Exactly solvable pieces for the spin-1 Heisenberg model on a six-coordinated tetragonal net, J = (1, 1/4, 1)

Spins 1 sit on an infinite six-coordinated tetragonal net. Its 3D cell has eight sites (A1 to A8), and A2(1,0,0) is A2 shifted by (1,0,0) cells. Each cell's 24 bonds form three symmetry classes:
class 1, J₁ = 1: A1–A3, A1–A6, A2–A4, A2–A8, A3–A5, A4–A7, A5–A6, A7–A8 (making squares)
class 2, J₂ = 1/4: A1–A2, A1–A2(1,0,0), A3–A4, A3–A4(1,0,0), A5–A7, A5–A7(1,0,0), A6–A8, A6–A8(1,0,0) (making chains)
class 3, J₃ = 1: A1–A3(0,0,−1), A1–A6(1,1,0), A2–A4(1,0,−1), A2–A8(0,1,0), A3–A5(0,1,0), A4–A7(1,1,0), A5–A6(−1,0,1), A7–A8(0,0,1) (making chains)
H = Σ J Sᵢ·Sⱼ counts each bond once, with ħ = 1. Bound the ground-state energy per site, e.

Decimal bounds are rounded outwards (lower ones down, upper ones up). Gaps and percentages come from the printed numbers.

Let cₖ be the mean of ⟨S·S⟩ over class k. The classes have 1, 1 and 1 bonds per site, so e = c₁ + (1/4)c₂ + c₃. An operator inequality on a small piece, averaged over its symmetry copies, constrains c₁, c₂ and c₃ in any state. Minimizing e under such constraints gives a lower bound. A piece's sites are numbered as listed, and a sum of spins shares its letter with its quantum number.

Single bonds allow −2 ≤ c₁, c₂, c₃ ≤ 1, so e ≥ −9/2, with the optimum c = (−2, −2, −2).

Stars.
(a) On the four-arm star {A1, A3, A6, A3(0,0,−1), A6(1,1,0)}, K = S₂+S₃+S₄+S₅ and T = S₁+K give S₁·K = (1/2)T(T+1) − (1/2)K(K+1) − 1, with minimum −5 at (K, T) = (4, 3) (next −4 at (3, 2), then −3 at (2, 1)). Its bonds 1–2, 1–3 (class 1) and 1–4, 1–5 (class 3) give 2c₁ + 2c₃ ≥ −5, which the last optimum's −8 violates.
(b) On the six-arm star {A1, A2, A3, A6, A2(1,0,0), A3(0,0,−1), A6(1,1,0)}, K = S₂+…+S₇ and T = S₁+K give S₁·K = (1/2)T(T+1) − (1/2)K(K+1) − 1, with minimum −7 at (K, T) = (6, 5) (next −6 at (5, 4), then −5 at (4, 3)). Its bonds 1–3, 1–4 (class 1), 1–2, 1–5 (class 2) and 1–6, 1–7 (class 3) give 2c₁ + 2c₂ + 2c₃ ≥ −7, which the last optimum's −12 violates.
By (a) and (b), e = (3/8)(2c₁ + 2c₃) + (1/8)(2c₁ + 2c₂ + 2c₃) ≥ −15/8 − 7/8 = −11/4, now at c = (−1, −1, −3/2).

Complete multipartite pieces.
(c) On the square {A1, A5, A3, A6} (opposite corners first), K = S₁+S₂, L = S₃+S₄ and T = K+L give K·L = (1/2)T(T+1) − (1/2)L(L+1) − (1/2)K(K+1), with minimum −6 at (K, L, T) = (2, 2, 0) (next −5 at (2, 2, 1)). Its four bonds of class 1 give 4c₁ ≥ −6, which the last optimum's −4 satisfies.
They gain nothing, as c = (−1, −1, −3/2) still satisfies all 3 inequalities kept for these pieces. The others are 2c₁ + 2c₂ ≥ −6, from equal weights on the square {A1, A4, A2, A3} (opposite corners first); and 2c₂ + 2c₃ ≥ −6, from equal weights on the square {A1, A4(1,0,−1), A2, A3(0,0,−1)} (opposite corners first).

Trial states give upper bounds.
Put A2, A3, A6 and A7 down and A1, A4, A5 and A8 up in every cell. Then 8 of 8, 8 of 8 and 8 of 8 bonds are antiparallel, so c = (−1, −1, −1) and e ≤ −9/4 = −2.25.
On each antiparallel bond of class 1 or 3, with i up and j down, now apply exp(−2iθ SˣᵢSʸⱼ), and write s = sin θ, u = cos θ. These gates commute, and a partner of spin S shortens a site's mean spin by u^(2S). Summing 2S over a site's partners gives m = 8. With g = uᵐ⁻¹, a gated bond's ⟨S·S⟩ is multiplied by gᵢgⱼ + s(gᵢ + gⱼ), and any other's by u^(2S) for each partner that its ends don't share:
  c₁ = −u¹⁴ − 2su⁷
  c₂ = −u¹⁶
  c₃ = −u¹⁴ − 2su⁷
At s = 0.12, c ≈ (−1.13157, −0.89044, −1.13157) and e ≤ −2.4857.

Each row keeps the pieces above it, except in the last column. Gaps run from the exact fractions above to the −2.4857 of the gated state, relative to its magnitude.
pieces added | inequalities kept for these pieces (the strongest for each left side) | e ≥ | gap | e ≥ from these and single bonds
single bonds | 6 | −4.5000 | 81% | −4.5000
stars | 16 | −2.7500 | 11% | −2.7500
complete multipartite pieces | 3 | −2.7500 | 11% | −3.7500
The last column also rests on:
  for complete multipartite pieces, e = (3/4)c₃ + (1/4)(4c₁) + (1/8)(2c₂ + 2c₃) ≥ −3/2 − 3/2 − 3/4 = −15/4
Of the inequalities kept in all rows together, 14 aren't printed above, as no bound in the table needs them.

So −2.7500 ≤ e ≤ −2.4857. The gated state leaves slack 0.4737 in (a) and 0.6928 in (b). Multiplied by 3/8 and 1/8, that is 67% and 33% of the gap of 0.2643. With e ≤ −2.4857, single bonds and the lettered inequalities force −1.500 ≤ c₁ ≤ −0.147; −1.353 ≤ c₂ ≤ 0.058; c₃ ≤ −0.647.

Varying J₂ alone also uses:
  2c₁ + 2c₂ ≥ −5, from equal weights on the four-arm star {A1, A2, A3, A6, A2(1,0,0)}
  2c₂ + 2c₃ ≥ −5, from equal weights on the four-arm star {A1, A2, A2(1,0,0), A3(0,0,−1), A6(1,1,0)}
The bound is then a broken line:
J₂ | optimal c | e ≥
0 to 1 | (−1, −1, −3/2) | −5/2 − J₂
1 to 2 | (−1, −3/2, −1) | −2 − (3/2)J₂